Certifying the spin gap of a 2×6 ladder in the Hubbard model

The 12 sites have one orbital each, and the 16 bonds are 1–2–3–4–5–6, 7–8–9–10–11–12, 1–7, 2–8, 3–9, 4–10, 5–11 and 6–12. The Hamiltonian is H = −t Σ hᵢⱼ + U Σ nᵢ↑nᵢ↓, where hᵢⱼ = Σσ (c†ᵢσ cⱼσ + h.c.) hops along a bond. Here t = 1 and U = 2, so energies are in units of t.

For six electrons in this finite lattice model, E(S) is the lowest energy with total spin S. Which spin lies lowest, and by how much?

Bounds are rounded outwards (lower ones down, upper ones up). Gaps and percentages come from the rounded numbers.

The one-electron levels are ±2.8019, ±2.2470, ±1.4450, ±0.8019, ±0.5550 and ±0.2470, so six free electrons close a shell below a gap of 0.6431. Site by site, the frontier orbitals are (0.37, 0.16, −0.30, −0.30, 0.16, 0.37, 0.37, 0.16, −0.30, −0.30, 0.16, 0.37) at −1.4450 and (0.16, 0.30, 0.37, 0.37, 0.30, 0.16, −0.16, −0.30, −0.37, −0.37, −0.30, −0.16) at −0.8019.

S | multiplets | free electrons | E(S) ≤ (Lanczos vector)
0 | 15,730 | −12.99 | −11.840
1 | 23,166 | −12.34 | −11.272
2 | 8,580 | −10.65 | −9.979
3 | 924 | −8.10 | −8.097

The trial states suggest Δ = E(1) − E(0) ≈ 0.568, but a positive lower bound on Δ needs a lower bound on E(1) above −11.840. We minimize ⟨H⟩ over moments for which ⟨A†B⟩ is a positive semidefinite matrix, and verify the dual solution in interval arithmetic. The sector enters as ⟨A†Z⟩ = 0 for Z = Σnᵢ − 6 and the total Sᶻ − S and S⁺, which annihilate a multiplet's top state. Moments are averaged over the four permutations of the sites that preserve H. Rung 0 draws A and B from 1, cᵢσ, nᵢ, nᵢ↑nᵢ↓, cᵢ↑cᵢ↓ and the spins Sᵢ, and each later rung adds a family, all together with adjoints, spin-rotated images and i ↔ j.

rung | added | moments | seconds | E(0) ≥ | E(1) ≥ | Δ ≥ | Δ ≤
0 | – | 144 and 255 | 0.2 | −12.988 | −12.345 | −0.505 | 1.716
1 | nᵢ↓cᵢ↑ on the 12 sites | 198 and 363 | 0.3 | −12.136 | −11.652 | 0.188 | 0.864
2 | Sᶻᵢcⱼ↑ + S⁻ᵢcⱼ↓ on the 16 bonds | 481 and 950 | 1.9 | −11.968 | −11.470 | 0.370 | 0.696
3 | Sᶻᵢcₖ↑ + S⁻ᵢcₖ↓ on the 18 pairs i, k two bonds apart | 1026 and 2145 | 12 | −11.902 | −11.399 | 0.441 | 0.630
4 | c†ᵢσ cⱼσ′ and cᵢσ cⱼσ′ on the 16 bonds | 1335 and 2941 | 18 | −11.895 | −11.384 | 0.456 | 0.623
5 | nᵢcⱼ↑ on the 16 bonds | 1966 and 4243 | 52 | −11.882 | −11.358 | 0.482 | 0.610

Rung 1 is the first to prove Δ > 0, and the last bracket is 23% as wide as the expected gap. For the other spins, rung 0 without the condition on S⁺ gives E(S) ≥ −10.653 for all S ≥ 2. So the ground state is a singlet, and these bounds put every other spin at least 0.482 higher. The differences of each rung's two lower bounds, 0.484, 0.498, 0.503, 0.511 and 0.524 from rung 1 on, are only estimates. At rung 3, a rotation-invariant mixture with only ⟨S²⟩ ≥ 2 has 1026 moments and gives E(1) ≥ −11.903, a loss of 0.504. Keeping Sᶻ = 1 but dropping the condition on S⁺ gives −11.399, with no loss at these digits.

Some uncertified moments at rung 5, beside the symmetry-averaged trial states', are:

moment | S = 0, optimum | S = 0, trial | S = 1, optimum | S = 1, trial
⟨Sᶻ₁⟩ | 0.000 | 0.000 | 0.090 | 0.084
⟨Sᶻ₂⟩ | 0.000 | 0.000 | 0.049 | 0.046
⟨Sᶻ₃⟩ | 0.000 | 0.000 | 0.112 | 0.120
⟨h₁₂⟩ | 0.850 | 0.855 | 0.820 | 0.848
⟨h₁₇⟩ | 0.959 | 0.970 | 0.747 | 0.726
⟨h₂₃⟩ | 0.500 | 0.477 | 0.756 | 0.763
⟨h₂₈⟩ | 0.959 | 0.972 | 0.738 | 0.733
⟨h₃₄⟩ | 0.770 | 0.775 | 0.823 | 0.860
⟨h₃₉⟩ | 0.951 | 0.969 | 0.565 | 0.507
electrons per orbital at −1.4450 | 1.881 | 1.933 | 1.039 | 0.998
electrons per orbital at −0.8019 | 0.088 | 0.034 | 0.908 | 0.988
electrons per orbital at −0.5550 | 0.047 | 0.029 | 0.112 | 0.021
electrons per orbital at −0.2470 | 0.019 | 0.022 | 0.023 | 0.016

For other values of U the first rungs give these lower bounds on Δ.

U | E(0) ≤ | E(1) ≤ | difference | rung 1 | rung 2 | rung 3
−8 | −27.523 | −22.841 | 4.682 | 2.566 | 2.900 | 3.153
−2 | −14.992 | −14.046 | 0.946 | 0.432 | 0.573 | 0.637
1 | −12.334 | −11.742 | 0.592 | 0.455 | 0.523 | 0.546
4 | −11.167 | −10.623 | 0.544 | −0.251 | 0.121 | 0.261
8 | −10.466 | −9.953 | 0.513 | −0.744 | −0.152 | 0.032
16 | −9.920 | −9.451 | 0.469 | −1.120 | −0.365 | −0.170